Boundary terms in a cluster bound for the Hubbard model on the stub chain at n = 1

Spin-½ electrons move on an infinite one-dimensional lattice with sites A, B and C in each cell. Each cell's bonds, with the far end's cell offset in brackets, are of two types:
  α (backbone): A–B, B–A(1), with t = 1
  β (stubs): A–C, with t = 1.5
Coordination numbers are 3 for A, 2 for B, and 1 for C.

  H = −Σ_bonds t T_ij + Σ_sites (U/2) q_i²,

with T_ij = Σ_σ (c†_iσ c_jσ + h.c.) and q_i = n_i − 1. Here U = 2. There is n = 1 electron per site, and e is the ground-state energy per site.

Take the cluster A0 B0 A1 B1 C1 A2, with sites numbered 1 to 6 in that order. Sites are named by position, so B1 is site B of cell 1. Which equalities between the means of equivalent operators raise its lower bound on e most, starting from equal weights?

Bounds are rounded outwards (lower ones down, upper ones up). Gaps and percentages come from the printed numbers.

Averaging a ground state over the lattice's symmetries keeps its energy and gives equivalent terms equal means. So if a cluster operator h has the same total coefficient, for each type of term, as one cell of H, then 3e = ⟨h⟩, which is at least the lowest level λ of h over all sectors of particle number and Sᶻ. Particle–hole symmetry makes a chemical potential unnecessary. A cluster's means refer to the lowest state of h, or to a mixture if there are several. The cluster has the bonds α 12 23 34 46, β 35. Equal weights give
  h = −0.5(T_12 + T_23 + T_34 + T_46) − 1.5 T_35 + (1/3)(q_1² + q_3² + q_6²) + 0.5(q_2² + q_4²) + q_5²,
and e ≥ −1.3226. The largest sector has 400 states. Some of the means that should agree are (uncertified)
  q_1² 0.314, q_3² 0.411;
  T_12 1.806, T_23 0.449.

Upper bounds come from trial states. Uncorrelated sites, filled at random so as to minimize just the on-site terms, have energy 0. A Hartree–Fock state (local spins up to 0.35, a net spin of 0.17 per site) gives e ≤ −0.9568. A matrix-product state of bond dimension 16 gives e ≤ −0.9925, with Sᶻ = 1/2 per cell. A gap is the distance from a lower bound to −0.9925, relative to the energy 0.9925 gained over the uncorrelated sites.

If operators F and G are equivalent in the lattice, a multiple of F − G may be added to h, and the best one forces ⟨F⟩ = ⟨G⟩. Below, operators are averaged over the permutations generated by (1 6)(2 4). We write S_i for the spin at i, P_ij = c†_i↑ c†_i↓ c_j↓ c_j↑ + h.c., X_ij = Σ_σ (c†_iσ c_jσ + h.c.)(n_i,−σ − ½) and Y_ij = Σ_σ (c†_iσ c_jσ + h.c.)(n_i,−σ − n_j,−σ)². For the five types of operator whose means disagree most, among simple ones on up to three orbitals, imposing just the most violated relation gives
  Y_12 − Y_23, with mean 1.506: e ≥ −1.0582;
  T_12 − T_23, with mean 1.357: e ≥ −1.1032;
  q_3² T_12 − q_1² T_23, with mean 0.583: e ≥ −1.1541;
  S_2·S_3 − S_1·S_2, with mean 0.464: e ≥ −1.1022;
  P_12 − P_23, with mean 0.271: e ≥ −1.1981.
Each step below makes such trials and keeps the best, reoptimizing all coefficients. An arrow is a translation, and ~ another symmetry.
step | F | G | their sites | ⟨F⟩, ⟨G⟩ before | both after | lower bound | its rise as a share of the starting gap
1 | Y_12 | Y_23 | A0 B0 ~ B0 A1 | 1.758, 0.252 | 0.626 | −1.0582 | 80%
2 | q_2² q_3² | q_1² q_2² | B0 A1 ~ A0 B0 | 0.135, 0.050 | 0.134 | −1.0180 | 12%
3 | T_12 | T_23 | A0 B0 ~ B0 A1 | 0.993, 0.856 | 0.857 | −1.0157 | 0.7%
4 | q_3² | q_1² | A1 → A0 | 0.403, 0.329 | 0.404 | −1.0116 | 1.2%
5 | S_2·S_3 | S_1·S_2 | B0 A1 ~ A0 B0 | −0.129, −0.258 | −0.132 | −1.0079 | 1.1%
6 | X_13 | X_31 | A0 A1 ~ A1 A0 | 0.008, 0.0001 | 0.003 | −1.0079 | 0%

At step 2 the largest mismatch, 0.299 between q_3² and q_1², would have gained 0.0099, against 0.0402 for the one kept. Steps 1, 2, 5 and 6 bring in operators that h did not contain. Rounded to three decimals, the final certificate adds to h
  0.061(Y_12 − Y_23) + 0.004(q_2² q_3² − q_1² q_2²) + 0.644(T_12 − T_23) + 0.625(q_3² − q_1²) + 0.322(S_2·S_3 − S_1·S_2) + 0.062(X_13 − X_31).
With 0, 1, 2, … electrons the lowest levels are about 3.00, 0.20, −2.04, −2.54, −2.994, −3.020, −3.023, −3.020, −2.994, −2.54, −2.04, 0.20, 3.00. The proved minimum gives e ≥ −3.0235/3 ≥ −1.0079.

Optimizing the weights of H's terms imposes 2 relations and gives −1.0196. Whole families add to that:
family | more relations | lower bound | share of that gap closed
+ S_i·S_j | 1 | −1.0083 | 42%
+ q_k² S_i·S_j | 1 | −1.0097 | 37%
+ Y_ij | 1 | −1.0158 | 14%
+ P_ij | 1 | −1.0179 | 6.3%
+ q_i q_j | 1 | −1.0183 | 4.8%
+ X_ij | 1 | −1.0190 | 2.2%
+ q_i² q_j² | 1 | −1.0195 | 0.4%
+ q_k² T_ij | 1 | −1.0195 | 0.4%
+ the families on up to two orbitals together | 6 | −1.0079 | 43%
+ the families on up to three orbitals together | 8 | −1.0079 | 43%
The single families' largest mismatches at the optimized weights are S_2·S_3 −0.122 against S_1·S_2 −0.314; q_1² S_2·S_3 −0.049 against q_3² S_1·S_2 −0.119; Y_12 0.709 against Y_23 0.601; P_23 0.088 against P_12 0.069; q_1 q_2 −0.069 against q_2 q_3 −0.088; X_31 0.011 against X_13 −0.011; q_1² q_2² 0.118 against q_2² q_3² 0.112; q_1² T_23 0.362 against q_3² T_12 0.352.
The last row took 0.3 s from a warm start, and the six chosen relations reach 100% of its gain over their starting point.

The gap 0.0154 of the best bound splits among the terms of H by the difference of their uncertified means:
term | coefficient per site | mean in the bound | in the best trial state | part of the gap
q_i² on A | 1/3 | 0.39872 | 0.39676 | −0.00065
q_i² on B | 1/3 | 0.24622 | 0.22185 | −0.00812
q_i² on C | 1/3 | 0.29457 | 0.30697 | 0.00413
T_ij on α bonds | −2/3 | 0.88838 | 0.80956 | 0.05255
T_ij on β bonds | −0.5 | 1.45743 | 1.52275 | −0.03266
These approximate parts add up to 0.01525.

Result: −1.0079 ≤ e ≤ −0.9925, a gap of 1.6%. The lower bound comes from step 6, as worked above. The best mean-field energy found, −0.9568, is too high by 0.0357 to 0.0511.